Quantum Max Cut on a graph with 14 vertices and 22 edges

On 14 qubits, hᵢⱼ = (1 − SWAPᵢⱼ)/2 projects on a singlet. Bound the top eigenvalue λ of Σ hᵢⱼ over the 22 edges 1–2, 1–13, 2–3, 3–4, 3–6, 3–11, 4–5, 4–6, 5–6, 5–10, 6–7, 6–13, 7–8, 8–9, 9–10, 9–13, 9–14, 10–11, 11–12, 12–13, 12–14, 13–14.

Bounds are rounded outwards (lower ones down, upper ones up). Percentages come from the printed bounds, and the share of λ that the matching achieves is rounded down.

Any state's score bounds λ from below. A maximum cut, {1,3,6,8,10,12,14} | {2,4,5,7,9,11,13}, misses 3–6, 4–5, 9–13, 12–14, and scores 18/2 as a product state. Singlets on the matching 1–13, 2–3, 4–6, 5–10, 7–8, 9–14, 11–12 leave 1/4 on the other edges, and score 7 + 15/4 = 10.75.

From above, a star of d edges has Σh ≤ (d+1)/2, so the positive parts of 2⟨h⟩ − 1 form a fractional matching. Its dual, yᵢ + yⱼ ≥ 1 with y = 1/2 on every vertex, gives λ ≤ (22 + 7)/2 = 14.5.

Squares of Hermitian operators are nonnegative, and expand by h² = h and {hᵢⱼ, hᵢₖ} = (hᵢⱼ + hᵢₖ − hⱼₖ)/2. Images are under (1 7)(2 8)(3 9)(4 14)(5 12)(6 13)(10 11).
  (3 − 2(h₁,₂ + h₁,₁₃))² = 9 − 6(h₁,₂ + h₁,₁₃) − 2h₂,₁₃, weight 5, 2 images
  (3 − 2(h₁,₂ + h₂,₃))² = 9 − 6(h₁,₂ + h₂,₃) − 2h₁,₃, weight 5, 2 images
  (5 − 2(h₂,₃ + h₃,₄ + h₃,₆ + h₃,₁₁))² = 25 − 10(h₂,₃ + h₃,₄ + h₃,₆ + h₃,₁₁) − 2(h₂,₄ + h₂,₆ + h₂,₁₁ + h₄,₆ + h₄,₁₁ + h₆,₁₁), weight 3, 2 images
  (5 − 3(h₃,₄ + h₄,₅ + h₄,₆))² = 25 − 12(h₃,₄ + h₄,₅ + h₄,₆) − 4.5(h₃,₅ + h₃,₆ + h₅,₆), weight 2, 2 images
  (2 − (h₄,₅ + h₅,₆ + h₅,₁₀))² = 4 − 2(h₄,₅ + h₅,₆ + h₅,₁₀) − 0.5(h₄,₆ + h₄,₁₀ + h₆,₁₀), weight 15, 2 images
  (2 − (h₃,₁₁ + h₁₀,₁₁ + h₁₁,₁₂))² = 4 − 2(h₃,₁₁ + h₁₀,₁₁ + h₁₁,₁₂) − 0.5(h₃,₁₀ + h₃,₁₂ + h₁₀,₁₂), weight 15, 2 images
  (3 − (h₁,₁₃ + h₆,₁₃ + h₉,₁₃ + h₁₂,₁₃ + h₁₃,₁₄))² = 9 − 3(h₁,₁₃ + h₆,₁₃ + h₉,₁₃ + h₁₂,₁₃ + h₁₃,₁₄) − 0.5(h₁,₆ + h₁,₉ + h₁,₁₂ + h₁,₁₄ + h₆,₉ + h₆,₁₂ + h₆,₁₄ + h₉,₁₂ + h₉,₁₄ + h₁₂,₁₄), weight 3, 2 images
  (4 − 2(h₁,₁₃ + h₆,₁₃) − (h₉,₁₃ + h₁₂,₁₃ + h₁₃,₁₄))² = 16 − 7(h₁,₁₃ + h₆,₁₃) − 4(h₉,₁₃ + h₁₂,₁₃ + h₁₃,₁₄) − 2h₁,₆ − (h₁,₉ + h₁,₁₂ + h₁,₁₄ + h₆,₉ + h₆,₁₂ + h₆,₁₄) − 0.5(h₉,₁₂ + h₉,₁₄ + h₁₂,₁₄), weight 3, 2 images
The weighted sum is ≥ 0, with constant 2×5×9 + 2×5×9 + 2×3×25 + 2×2×25 + 2×15×4 + 2×15×4 + 2×3×9 + 2×3×16 = 820. Dropping non-edges, each coefficient of −h should reach 60:
  1–2, 7–8: 2×5×6 = 60
  1–13, 6–7: 5×6 + 3×3 + 3×7 = 60
  2–3, 8–9: 5×6 + 3×10 = 60
  3–4, 9–14: 3×10 + 2×12 + 2×3×0.5 = 57, short by 3 each
  3–6, 9–13: 3×10 + 2×4.5 + 3×3 + 3×4 = 60
  3–11, 9–10: 3×10 + 15×2 = 60
  4–5, 12–14: 2×12 + 15×2 + 2×3×0.5 = 57, short by 3 each
  4–6, 13–14: 3×2 + 2×12 + 15×0.5 + 3×3 + 3×4 = 58.5, short by 1.5 each
  5–6, 12–13: 2×4.5 + 15×2 + 3×3 + 3×4 = 60
  5–10, 11–12: 2×15×2 = 60
  6–13: 2×3×3 + 2×3×7 = 60
  10–11: 2×15×2 = 60
Since h ≤ 1, λ ≤ (820 + 15)/60 < 13.9167.

Diagonalization certifies 12.1143 ≤ λ ≤ 12.1144. Measured from the lower end, the stars are 20% off and these squares 15%. At level k of a hierarchy, a semidefinite program finds the best sum of squares of degree-k polynomials in Paulis or swaps:
  Pauli level 1 (49 moments): λ ≤ 16.9002, 40% off
  swap level 1 (1582 moments, 1 s): λ ≤ 12.6537, 4.5% off
  Pauli level 2 (1582 moments, 3 s): λ ≤ 12.3372, 1.8% off

Uncertified ⟨h⟩ at swap level 1 (in brackets, the top eigenstate), for one edge of each symmetry class: 0.79 (0.84) on 1–2, 0.61 (0.54) on 1–13, 0.60 (0.56) on 2–3, 0.67 (0.74) on 3–4, 0.37 (0.22) on 3–6, 0.56 (0.54) on 3–11, 0.59 (0.32) on 4–5, 0.36 (0.46) on 4–6, 0.51 (0.54) on 5–6, 0.69 (0.79) on 5–10, 0.57 (0.62) on 6–13, 0.59 (0.42) on 10–11.

By the printed squares alone, the matching achieves 10.75/13.9167 ≥ 77.2% of λ.